The one-dimensional soft-Coulomb model of H₄

Four electrons on a continuous line repel by w(r) = 1/√(r² + 0.25), in atomic units. Fixed nuclei of charges 1, 1, 1 and 1 at x = −6, −2, 2 and 6 attract each with v(x) = −1/√((x + 6)² + 0.25) − 1/√((x + 2)² + 0.25) − 1/√((x − 2)² + 0.25) − 1/√((x − 6)² + 0.25). E is the lowest singlet, and E′ the lowest triplet. Nuclear repulsion is not included.

Bounds, including those on v and orbital energies, are rounded outwards (lower ones down, upper ones up). Gaps come from the printed numbers.

Cutting the line at ±12 with Neumann conditions can only lower E, and v ≥ −0.393 outside. With one, two, three or four electrons out there, their repulsion dropped and the rest bounded as below, the energy is at least −4.679 − 0.393 = −5.072, −3.403 − 2 × 0.393 = −4.189, −1.847 − 3 × 0.393 = −3.026 or −4 × 0.393 = −1.572. So a lower bound for |x| < 12 holds on the whole line, up to −5.072.

At the nuclei, v(2) = −1/√64.25 − 1/√16.25 − 2 − 1/√16.25 = −2.621 and v(6) = −1/√144.25 − 1/√64.25 − 1/√16.25 − 2 = −2.456. Inside the cuts, orbitals 1 to 4 have energies of at least −1.847, −1.795, −1.645, −1.641. Dropping w gives E ≥ −2 × 1.847 − 2 × 1.795 = −7.284.

A preliminary trial state gives E ≤ −5.77. Bazley's inequality w ≥ P[P(w + c)⁻¹P]⁻¹P − c holds for any projection P and shift c > 0. If P keeps the orbital products with energy under the cutoff −5.77 + 6c, all others stay at or above −5.77, and a finite matrix gives the bound. Projected singly, the pairs in the orbitals (1,1,2,2), even or odd under exchange, would trade means for harmonic means:
pair | number | ⟨w⟩ | 1/⟨1/(w + 0.02)⟩ − 0.02
(1,1) even | 1 | 0.716 | 0.400
(1,2) odd | 3 | 0.704 − 0.441 ≈ 0.263 | 0.239
(1,2) even | 1 | 0.704 + 0.441 ≈ 1.145 | 0.833
(2,2) even | 1 | 0.706 | 0.359
First order is about −7.284 + 0.716 + 3 × 0.263 + 1.145 + 0.706 ≈ −3.928. The cutoff −5.65 keeps 122 singlets and gives −5.785. The best trial state's main configurations in the first eight orbitals have these uncertified weights.
orbitals | energy | in that matrix's lowest state | in the best trial state
(1,2,3,4) | −1.847 − 1.795 − 1.645 − 1.641 = −6.928 | 0.3361 | 0.3642
(1,1,3,3) | −2 × 1.847 − 2 × 1.645 = −6.984 | 0.1493 | 0.1382
(2,2,4,4) | −2 × 1.795 − 2 × 1.641 = −6.872 | 0.1090 | 0.1044
(1,1,4,4) | −2 × 1.847 − 2 × 1.641 = −6.976 | 0.1124 | 0.1026
(2,2,3,3) | −2 × 1.795 − 2 × 1.645 = −6.880 | 0.0836 | 0.0788
(1,2,2,3) | −1.847 − 2 × 1.795 − 1.645 = −7.082 | 0.0661 | 0.0663
(1,1,2,4) | −2 × 1.847 − 1.795 − 1.641 = −7.130 | 0.0641 | 0.0610
all others | – | 0.0794 | 0.0845

Rayleigh–Ritz with walls at ±12 gives upper bounds, and gaps are relative to w's effect, 1.51.
c | cutoff | Neumann states | lower | upper | gap | time
0.02 | −5.65 | 122 | −5.7844 | −5.7745 | 0.66% | 60 ms
0.15 | −4.87 | 362 | −5.7792 | −5.7777 | 0.099% | 0.13 s
0.3 | −3.97 | 991 | −5.77841 | −5.77802 | 0.026% | 0.54 s
So −5.77841 ≤ E ≤ −5.77802. Removing electrons in turn (the least spin is lowest, by Lieb–Mattis) leaves H₄⁺ in [−4.67814, −4.67800], costing 1.09988 to 1.10041, then H₄²⁺ in [−3.40243, −3.40242], costing 1.27557 to 1.27572, then H₄³⁺ in [−1.84609, −1.84608], costing 1.55633 to 1.55635.

The same method encloses the other state.
state | bound without w (inside the cuts) | main orbitals and weight | lower | upper | minus E
lowest triplet | −7.134 | (1,1,3,4), 44% | −5.77678 | −5.77630 | [0.00124, 0.00211]

Moving the four nuclei gives:
spacings | nuclear repulsion | that plus E | E′ − E (≥ 0 by Lieb–Mattis)
3, 3, 3 | 3w(3) + 2w(6) + w(9) = 1.4295 | [−4.7230, −4.7179] | [0.0110, 0.0216]
3.5, 3.5, 3.5 | 3w(3.5) + 2w(7) + w(10.5) = 1.2286 | [−4.7052, −4.7032] | [0.0031, 0.0076]
4, 4, 4 | 3w(4) + 2w(8) + w(12) = 1.076983 | [−4.70143, −4.70103] | [0.00124, 0.00211]
4.5, 4.5, 4.5 | 3w(4.5) + 2w(9) + w(13.5) = 0.9585 | [−4.70206, −4.70164] | [0.00002, 0.00096]
5.5, 5.5, 5.5 | 3w(5.5) + 2w(11) + w(16.5) = 0.7854 | [−4.70359, −4.70338] | [0, 0.00026]